Replacing the long-range repulsion in a C₁₂H₁₀ hydrocarbon with one square and one hexagon by a short-range lower bound

The molecule is C₁₂H₁₀, with the SMILES C=CC1=CC(=C)C2=CC(=C)C2=C1. Its 12 carbons, numbered in that order, have one π orbital each, and the 13 bonds are 1–2–3–4–5–6, 7–8–9–10, 11–12, 3–12, 5–7, 7–11 and 9–11. The Hamiltonian is H = −Σ tᵢⱼhᵢⱼ + U Σ nᵢ↑nᵢ↓ + Σ Vᵢⱼ(nᵢ − 1)(nⱼ − 1), where hᵢⱼ = Σσ (c†ᵢσ cⱼσ + h.c.) hops along a bond. The hopping tᵢⱼ is 2.6 eV on 1–2, 3–4, 5–6, 7–8, 9–10 and 11–12, and 2.2 eV on the other bonds, with U = 8 eV. The geometry is idealized as flat, with bonds of 1.4 Å, regular rings, radial bonds from the rings and 120° angles in the chains; 1–2–3–12 is trans. The last sum has each pair of atoms once. At r Å apart, Vᵢⱼ is the screened form U/(2√(1 + 0.6117r²)) rounded to 0.01 eV, which at the shortest distances gives 2.70 eV at 1.40 Å, 2.17 eV at 1.98 Å and 1.87 eV at 2.42 Å.

E₀ is the lowest energy of this finite Pariser–Parr–Pople model with 12 π electrons. How much of the repulsion can a short-range model keep, while staying below it as an operator?

Bounds are rounded outwards (lower ones down, upper ones up), and the uniform repulsion W is rounded down. Errors come from the printed numbers.

Up to one-body terms the repulsion is ½Σᵢⱼ Vᵢⱼnᵢnⱼ, with Vᵢᵢ = U. Some of its rows are:
atom 1: 8.00, 2.70, 1.87, 1.66, 1.16, 0.98, 0.98, 0.78, 0.80, 0.69, 1.02, 1.31
atom 2: 2.70, 8.00, 2.70, 1.87, 1.31, 1.02, 1.16, 0.91, 0.98, 0.83, 1.31, 1.87
atom 3: 1.87, 2.70, 8.00, 2.70, 1.87, 1.31, 1.66, 1.20, 1.27, 1.01, 1.87, 2.70
atom 4: 1.66, 1.87, 2.70, 8.00, 2.70, 1.87, 1.87, 1.27, 1.20, 0.93, 1.66, 1.87
atom 5: 1.16, 1.31, 1.87, 2.70, 8.00, 2.70, 2.70, 1.71, 1.43, 1.04, 1.87, 1.66
atom 6: 0.98, 1.02, 1.31, 1.87, 2.70, 8.00, 1.87, 1.43, 1.12, 0.87, 1.31, 1.16

Put xᵢ = nᵢ − 1, so that Σxᵢ = 0; all eigenvalues below are on such neutral vectors. If V − W is positive semidefinite on them, dropping ½x·(V − W)x can only lower the energy. This is Onsager's argument, and it leaves the repulsion W and a one-body potential. The simpler model's ground state, tried in the full H, also gives an upper bound. A uniform on-site W can be as large as V's least eigenvalue, 4.555 eV, whose charge pattern is (0.05, −0.10, 0.29, −0.25, 0.36, −0.10, −0.45, 0.27, −0.35, 0.11, 0.45, −0.29). With W = 4.55 eV, the dropped term's mean in H's numerical ground state is spread over V's eigenvectors as follows.

eigenvalue v | ⟨x²⟩ along it | ½(v − 4.55)⟨x²⟩
4.555 | 0.5791 | 0.001
4.733 | 0.5276 | 0.048
4.820 | 0.4998 | 0.067
5.127 | 0.4942 | 0.143
5.263 | 0.4654 | 0.166
5.584 | 0.4358 | 0.225
5.951 | 0.2488 | 0.174
6.545 | 0.1966 | 0.196
7.408 | 0.1522 | 0.217
8.871 | 0.1023 | 0.221
10.880 | 0.0614 | 0.194

A small semidefinite program then chooses, for each of three ranges, a W that is positive semidefinite on neutral vectors and makes that mean nearly least, and V − W ⪰ 0 is checked exactly after rounding. The longest-ranged W is not shown. The table has each entry where some W isn't 0.

atom or pair | V | W on-site | W up to one bond
1 | 8.00 | 5.28 | 6.31
2 | 8.00 | 4.89 | 5.56
3 | 8.00 | 3.87 | 5.31
4 | 8.00 | 5.33 | 5.66
5 | 8.00 | 3.67 | 5.63
6 | 8.00 | 6.05 | 5.89
7 | 8.00 | 4.51 | 5.18
8 | 8.00 | 5.30 | 5.60
9 | 8.00 | 3.57 | 5.51
10 | 8.00 | 6.28 | 6.02
11 | 8.00 | 4.50 | 5.47
12 | 8.00 | 5.05 | 5.60
1–2 | 2.70 | 0 | 0.79
2–3 | 2.70 | 0 | 0.40
3–4 | 2.70 | 0 | 0.46
3–12 | 2.70 | 0 | 0.48
4–5 | 2.70 | 0 | 0.58
5–6 | 2.70 | 0 | 0.64
5–7 | 2.70 | 0 | 0.47
7–8 | 2.70 | 0 | 0.38
7–11 | 2.70 | 0 | 0.31
8–9 | 2.70 | 0 | 0.43
9–10 | 2.70 | 0 | 0.66
9–11 | 2.70 | 0 | 0.40
11–12 | 2.70 | 0 | 0.60

Each interacting model's energy is certified by Barta's inequality in Lieb's cone of spin-reflection-positive states, in about 13 s. The best determinant found, which breaks spin symmetry with |n↑ − n↓| up to 0.65, gives −21.391 eV, which is 2.562 eV above the last row's upper bound. Errors are measured from that bound, as shares of this correlation energy.

W | largest eigenvalue of V − W | dropped term's mean in H's state | Σ⟨nᵢ↑nᵢ↓⟩ in the simpler model | E₀ ≥ | E₀ ≤ | lower bound's error
none (Hartree) | 10.88 | 10.216 | 3.00 | −37.230 | −20.756 | 518%
uniform on-site | 6.33 | 1.652 | 2.07 | −25.735 | −23.812 | 70%
on-site | 6.17 | 1.200 | 2.00 | −25.243 | −23.854 | 50%
up to one bond | 4.31 | 0.573 | 1.95 | −24.549 | −23.929 | 23%
up to two bonds | 2.83 | 0.249 | 1.91 | −24.210 | −23.947 | 10%
all of V | 0.00 | 0.000 | 1.88 | −23.954 | −23.953 | –

Cutting V off in the fluctuations x, while keeping the one-body potential, isn't safe. Taking U alone or U and the bonds' Vᵢⱼ as W leaves least eigenvalues of −3.45 and −3.91 eV in V − W, and gives energies of about −19.700 and −23.841 eV, both above E₀.